Cluster expansion of a lattice gas on the spinel cation lattice: how to share the energy among clusters

The infinite spinel cation lattice has sites (1,1,−3), (3,−1,−1) of type A and (0,0,0), (2,2,0), (2,0,2), (0,2,2) of type B, repeated with periods (4,4,0), (4,0,4) and (0,4,4), with metric R² = x² + y² + z². Each site has an occupation n = 0 or 1, and H = Σ V nᵢnⱼ + Σ W nᵢnⱼnₖ − Σ μ nᵢ, counting each pair once, with couplings labelled by symmetry class. W acts on every image of the equilateral triangle (0,0,0), (2,2,0), (2,0,2) (4/3 per site).

class | R² | example | pairs per site
1 | 8 | (0,0,0) to (2,2,0), B–B | 2
2 | 11 | (−3,1,1) to (0,0,0), A–B | 4
4 | 24 | (0,0,0) to (4,−2,2), B–B | 4

Bound the ground-state energy per site, E₀, for (V₁, V₂, V₄, W, μ) = (8, 2, 1, 4, 30), (5, −1, −1, −1, 7) and (8, −5, 2, −3, 7).

With spatial averages θ = ⟨n⟩, P = ⟨nᵢnⱼ⟩ and T = ⟨nᵢnⱼnₖ⟩, the energy per site is E = 2V₁P₁ + 4V₂P₂ + 4V₄P₄ + (4/3)WT − (1/3)μθ_A − (2/3)μθ_B. If a cluster's energy ε averages to E over its symmetry images, then E₀ ≥ min ε. Equal shares divide each coefficient by the number of such terms in the cluster. Optimized shares, from a linear program, move weight between terms that are congruent under the lattice's symmetries. Consistent marginals also allow differences of congruent products that are not in H, which average to zero too. Every bound is checked exactly on all states. The clusters need not be nested, and a site's letter also stands for its value.

sites | cluster | terms in θ_A, θ_B, P₁, P₂, P₄, T | states up to symmetry
7 | a (0,−2,−2), b (4,2,−2), c (3,−1,−1), d (0,0,0), e (2,2,0), f (4,−2,2), g (2,0,2) | 1, 6, 6, 6, 6, 1 | 40
9 | a (−3,−3,−3), b (0,−2,−2), c (−2,0,−2), d (−2,−2,0), e (0,0,0), f (2,2,0), g (2,0,2), k (0,2,2), l (3,3,3) | 2, 7, 12, 6, 6, 8 | 92
10 | a (1,1,−3), b (0,−2,−2), c (−2,0,−2), d (−2,−2,0), e (0,0,0), f (2,2,0), g (1,−3,1), k (−3,1,1), l (2,0,2), m (0,2,2) | 3, 7, 12, 12, 6, 8 | 240
13 | a (2,−2,−4), b (4,0,−4), c (2,−4,−2), d (0,−2,−2), e (6,0,−2), f (4,2,−2), g (3,−1,−1), k (4,−4,0), l (6,−2,0), m (0,0,0), o (2,2,0), p (4,−2,2), r (2,0,2) | 1, 12, 18, 12, 24, 4 | 436

The 7-site cluster can be checked by hand. The table below lists its states up to symmetry, with their sums of the terms in θ_A, θ_B, P₁, P₂, P₄, T, and their energies.
For (8, 2, 1, 4, 30), equal shares for (θ_A, θ_B, P₁, P₂, P₄, T) are (−10, −10/3, 8/3, 4/3, 2/3, 16/3), which gives ε₁ ≥ −16. Adding −(4/3)(d + e + g) + (4/3)(a + b + f) − (2/3)(ad + be + fg) + (2/3)(de + dg + eg), which averages to 0, gives ε₁′ ≥ −40/3.
For (5, −1, −1, −1, 7), equal shares are (−7/3, −7/9, 5/3, −2/3, −2/3, −4/3), which gives ε₂ ≥ −8. Adding −(11/9)(d + e + g) + (11/9)(a + b + f) − (7/9)(ad + be + fg) + (7/9)(de + dg + eg), which averages to 0, gives ε₂′ ≥ −61/9.
For (8, −5, 2, −3, 7), equal shares are (−7/3, −7/9, 8/3, −10/3, 4/3, −4), which gives ε₃ ≥ −44/3. Adding −(8/3)(d + e + g) + (8/3)(a + b + f) − (95/36)(ad + be + fg) + (95/36)(de + dg + eg), which averages to 0, gives ε₃′ ≥ −43/4.

abcdefg | sums of its terms | 3ε₁ | 3ε₁′ | 9ε₂ | 9ε₂′ | 9ε₃ | 36ε₃′
0000000 | 0, 0, 0, 0, 0, 0 | 0 | 0 | 0 | 0 | 0 | 0
0000001 | 0, 1, 0, 0, 0, 0 | −10 | −14 | −7 | −18 | −7 | −124
0000010 | 0, 1, 0, 0, 0, 0 | −10 | −6 | −7 | 4 | −7 | 68
0000011 | 0, 2, 1, 0, 0, 0 | −12 | −14 | 1 | −6 | 10 | −55
0000101 | 0, 2, 1, 0, 0, 0 | −12 | −18 | 1 | −14 | 10 | −57
0000110 | 0, 2, 0, 0, 1, 0 | −18 | −18 | −20 | −20 | −2 | −8
0000111 | 0, 3, 2, 0, 1, 0 | −12 | −16 | 3 | −8 | 39 | 60
0001101 | 0, 3, 3, 0, 0, 1 | 10 | 4 | 12 | 0 | 15 | 57
0001110 | 0, 3, 1, 0, 2, 0 | −18 | −20 | −18 | −22 | 27 | 107
0001111 | 0, 4, 4, 0, 2, 1 | 12 | 8 | 8 | 0 | 56 | 222
0010000 | 1, 0, 0, 0, 0, 0 | −30 | −30 | −21 | −21 | −21 | −84
0010001 | 1, 1, 0, 1, 0, 0 | −36 | −40 | −34 | −45 | −58 | −328
0010010 | 1, 1, 0, 1, 0, 0 | −36 | −32 | −34 | −23 | −58 | −136
0010011 | 1, 2, 1, 2, 0, 0 | −34 | −36 | −32 | −39 | −71 | −379
0010101 | 1, 2, 1, 2, 0, 0 | −34 | −40 | −32 | −47 | −71 | −381
0010110 | 1, 2, 0, 2, 1, 0 | −40 | −40 | −53 | −53 | −83 | −332
0010111 | 1, 3, 2, 3, 1, 0 | −30 | −34 | −36 | −47 | −72 | −384
0011101 | 1, 3, 3, 3, 0, 1 | −8 | −14 | −27 | −39 | −96 | −387
0011110 | 1, 3, 1, 3, 2, 0 | −36 | −38 | −57 | −61 | −84 | −337
0011111 | 1, 4, 4, 4, 2, 1 | −2 | −6 | −37 | −45 | −85 | −342
0100010 | 0, 2, 0, 0, 0, 0 | −20 | −12 | −14 | 8 | −14 | 136
0100011 | 0, 3, 1, 0, 1, 0 | −20 | −18 | −12 | −8 | 15 | 61
0100111 | 0, 4, 3, 0, 2, 0 | −12 | −14 | 5 | −2 | 68 | 177
0101010 | 0, 3, 0, 0, 2, 0 | −26 | −22 | −33 | −22 | 3 | 108
0101011 | 0, 4, 2, 0, 3, 0 | −18 | −18 | −16 | −16 | 56 | 224
0101111 | 0, 5, 5, 0, 4, 1 | 14 | 12 | 4 | 0 | 97 | 387
0110010 | 1, 2, 0, 2, 0, 0 | −42 | −34 | −47 | −25 | −95 | −188
0110011 | 1, 3, 1, 3, 1, 0 | −38 | −36 | −51 | −47 | −96 | −383
0110111 | 1, 4, 3, 4, 2, 0 | −26 | −28 | −40 | −47 | −73 | −387
0111010 | 1, 3, 0, 3, 2, 0 | −44 | −40 | −72 | −61 | −108 | −336
0111011 | 1, 4, 2, 4, 3, 0 | −32 | −32 | −61 | −61 | −85 | −340
0111111 | 1, 5, 5, 5, 4, 1 | 4 | 2 | −47 | −51 | −74 | −297
1100010 | 0, 3, 0, 0, 0, 0 | −30 | −18 | −21 | 12 | −21 | 204
1100011 | 0, 4, 1, 0, 2, 0 | −28 | −22 | −25 | −10 | 20 | 177
1100111 | 0, 5, 3, 0, 4, 0 | −18 | −16 | −14 | −10 | 85 | 341
1101111 | 0, 6, 6, 0, 6, 1 | 16 | 16 | 0 | 0 | 138 | 552
1110010 | 1, 3, 0, 3, 0, 0 | −48 | −36 | −60 | −27 | −132 | −240
1110011 | 1, 4, 1, 4, 2, 0 | −42 | −36 | −70 | −55 | −121 | −387
1110111 | 1, 5, 3, 5, 4, 0 | −28 | −26 | −65 | −61 | −86 | −343
1111111 | 1, 6, 6, 6, 6, 1 | 10 | 10 | −57 | −57 | −63 | −252

For (8, 2, 1, 4, 30), take particles only where x − y + z ≡ 3, 4, 5 mod 8 (6-site cell, space group R-3m). Its moments (θ_A, θ_B, P₁, P₂, P₄, T) are (1, 1/4, 0, 1/4, 0, 0), so E₀ ≤ −13. The table gives a lowest state of each cluster under equal shares, and its lower bounds. Gaps, in brackets, are relative to the ordering energy (a uniformly random configuration’s energy minus this one’s), −22/3 + 13 = 17/3. Consistent marginals gain nothing over optimized shares on these clusters. An entry “same” repeats the bound to its left.

sites | lowest state | equal | optimized
7 | 1110010 | −16 (53%) | −40/3 (5.9%)
9 | 100111001 | −278/21 (4.2%) | −13
10 | 1001011101 | −292/21 (16%) | −13
13 | 0001011010001 | −40/3 (5.9%) | same

So E₀ = −13. On 7 sites equal shares pick 1110010, which, averaged over the cluster's symmetries, gives ⟨a⟩ = 1 but ⟨d⟩ = 0, although these are congruent.

For (5, −1, −1, −1, 7), take vacancies only at (2,4,−2), (0,0,0), (4,−2,2), (−2,2,4), with periods (8,0,0), (0,8,0), (0,0,8) (24-site cell, space group P4₁32). Its moments are (1, 3/4, 1/2, 3/4, 5/8, 1/4), so E₀ ≤ −20/3. Gaps, in brackets, are relative to the ordering energy, −19/6 + 20/3 = 7/2. Consistent marginals gain nothing over optimized shares on these clusters.

sites | lowest state | equal | optimized
7 | 0111010 | −8 (38%) | −61/9 (3.2%)
9 | 111101111 | −29/3 (86%) | −20/3
10 | 1111011111 | −26/3 (57%) | −20/3
13 | 0101001110101 | −62/9 (6.3%) | −61/9 (3.2%)

So E₀ = −20/3.

For (8, −5, 2, −3, 7), take vacancies only where z ≡ 2 mod 4 (6-site cell, space group Imma). Its moments are (1, 1/2, 1/6, 1/2, 1/6, 0), so E₀ ≤ −32/3. Gaps, in brackets, are relative to the ordering energy, −3 + 32/3 = 23/3. Consistent marginals gain nothing over optimized shares on these clusters.

sites | lowest state | equal | optimized
7 | 1110010 | −44/3 (52%) | −43/4 (1.1%)
9 | 101101101 | −13 (30%) | −32/3
10 | 1111101100 | −14 (43%) | −32/3
13 | 0101011111010 | −203/18 (8.0%) | −32/3

So E₀ = −32/3.

The linear programs for the two largest clusters took 0.1 s on 10 sites and 0.1 s on 13 sites.